Sharing out the kinetic energy in H₁₂¹¹⁺ as a bicapped pentagonal antiprism

Nuclei 1–5 (charge 1) are at height z = 0.2, 0.425 from the z axis, at azimuths 0°, 72°, …, 288°; nuclei 6–10 (charge 1) are at height z = −0.2, 0.425 from the z axis, at azimuths 36°, 108°, …, 324°; nucleus 11 (charge 1) is at (0,0,0.6); nucleus 12 (charge 1) is at (0,0,−0.6). They are held fixed. An electron in ℝ³, at distances r₁, …, r₁₂ from them, has H = −½Δ − 1/r₁ − … − 1/r₁₂ in atomic units. How well do fragments of fewer than 12 nuclei bound its ground energy E from below?

Bounds are rounded outwards (lower ones down, upper ones up). Gaps, and the percentages of them closed, come from the printed bounds.

The point group D₅d makes the sites within {1–10} and {11,12} equivalent. The distances are
site | to 1–10 | to 11,12
1 | 0.479 (×2), 0.4996 (×2), 0.796 (×2), 0.808 (×2), 0.939 | 0.584, 0.906
11 | 0.584 (×5), 0.906 (×5) | 1.2

If H is an average of Hamiltonians with charges on fewer sites, E is at least the average of their ground energies, since H's ground state is a trial state for each of these fragments. If each fragment's weight is shared among its images under D₅d, it's enough to match the total charges 10 on {1–10} and 2 on {11,12}. Single atoms do best with charge 12 each and the weights 5/6 and 1/6, which gives E ≥ −72. For more sites, a search with linear programs picks weights, and charges in steps of 0.5. Beyond pairs it skips some sets of sites, favouring the most spread out. Pairs are certified in spheroidal coordinates, larger fragments by Birman–Schwinger.

With nearest-neighbour pairs:
−½Δ − 6/r₁ − 6/r₆ (sites 0.479 apart) ≥ −33.49, weight 2/3
−½Δ − 6/r₁ − 6/r₁₁ (sites 0.584 apart) ≥ −30.47, weight 1/3
The charges add up: (2/3)(12) + (1/3)(6) = 10 on {1–10}; (1/3)(6) = 2 on {11,12}. So E ≥ −(2/3)(33.49) − (1/3)(30.47) ≥ −32.49.

With all pairs:
−½Δ − 6/r₁ − 6/r₈ (sites 0.939 apart) ≥ −24.95, weight 5/6
−½Δ − 6/r₁₁ − 6/r₁₂ (sites 1.2 apart) ≥ −23.18, weight 1/6
The charges add up: (5/6)(12) = 10 on {1–10}; (1/6)(12) = 2 on {11,12}. So E ≥ −(5/6)(24.95) − (1/6)(23.18) ≥ −24.66.

With triples:
−½Δ − 4/r₁ − 4/r₃ − 4/r₉ (sites 0.808, 0.796, 0.796 apart) ≥ −20.33, weight 1/2
−½Δ − 4/r₁ − 4/r₃ − 4/r₁₂ (sites 0.808, 0.906, 0.906 apart) ≥ −19.25, weight 1/2
The charges add up: (1/2)(12) + (1/2)(8) = 10 on {1–10}; (1/2)(4) = 2 on {11,12}. So E ≥ −(1/2)(20.33) − (1/2)(19.25) ≥ −19.79.

With quadruples:
−½Δ − 3.5/r₁ − 3.5/r₃ − 3/r₉ − 2/r₁₂ (sites 0.808, 0.796, 0.906, 0.796, 0.906, 0.584 apart) ≥ −18.84, weight 1
Its images average to H, so E ≥ −18.84.

All 12 nuclei together, with 17 Sturmian shells each, give −17.8741 ≤ E ≤ −17.8724 in 3.5 s. Gaps are measured from −17.8724.
fragments | site sets tried | lower | gap/(−E) | previous gap closed | added time
atoms | 2 | −72 | 303% | – | –
nearest-neighbour pairs | 2 | −32.49 | 82% | 73% | 0.2 s
all pairs | 8 | −24.66 | 38% | 54% | 0.5 s
triples | 4 | −19.79 | 11% | 72% | 12 s
quadruples | 4 | −18.84 | 5.4% | 50% | 19 s

By weight, the chosen pairs are 0.983 apart, against 0.706 over all 66 pairs. Searching again without one pair and its equivalents takes −24.66 to −25.87 for {1,8} and −25.06 for {11,12}. The pair bound lets each fragment choose its own state, with these uncertified moments:
state | ⟨−½Δ⟩ | ⟨1/r⟩ at 1–10 | ⟨1/r⟩ at 11,12
{1,8}, charges 6, 6 | 16.3 | 3.44 | –
{11,12}, charges 6, 6 | 17.2 | – | 3.37
all 12 | 4.2 | 1.89 | 1.58
On average they pay 16.5 of kinetic energy for 41.2 of attraction, where the real state pays 4.2 for 22.1.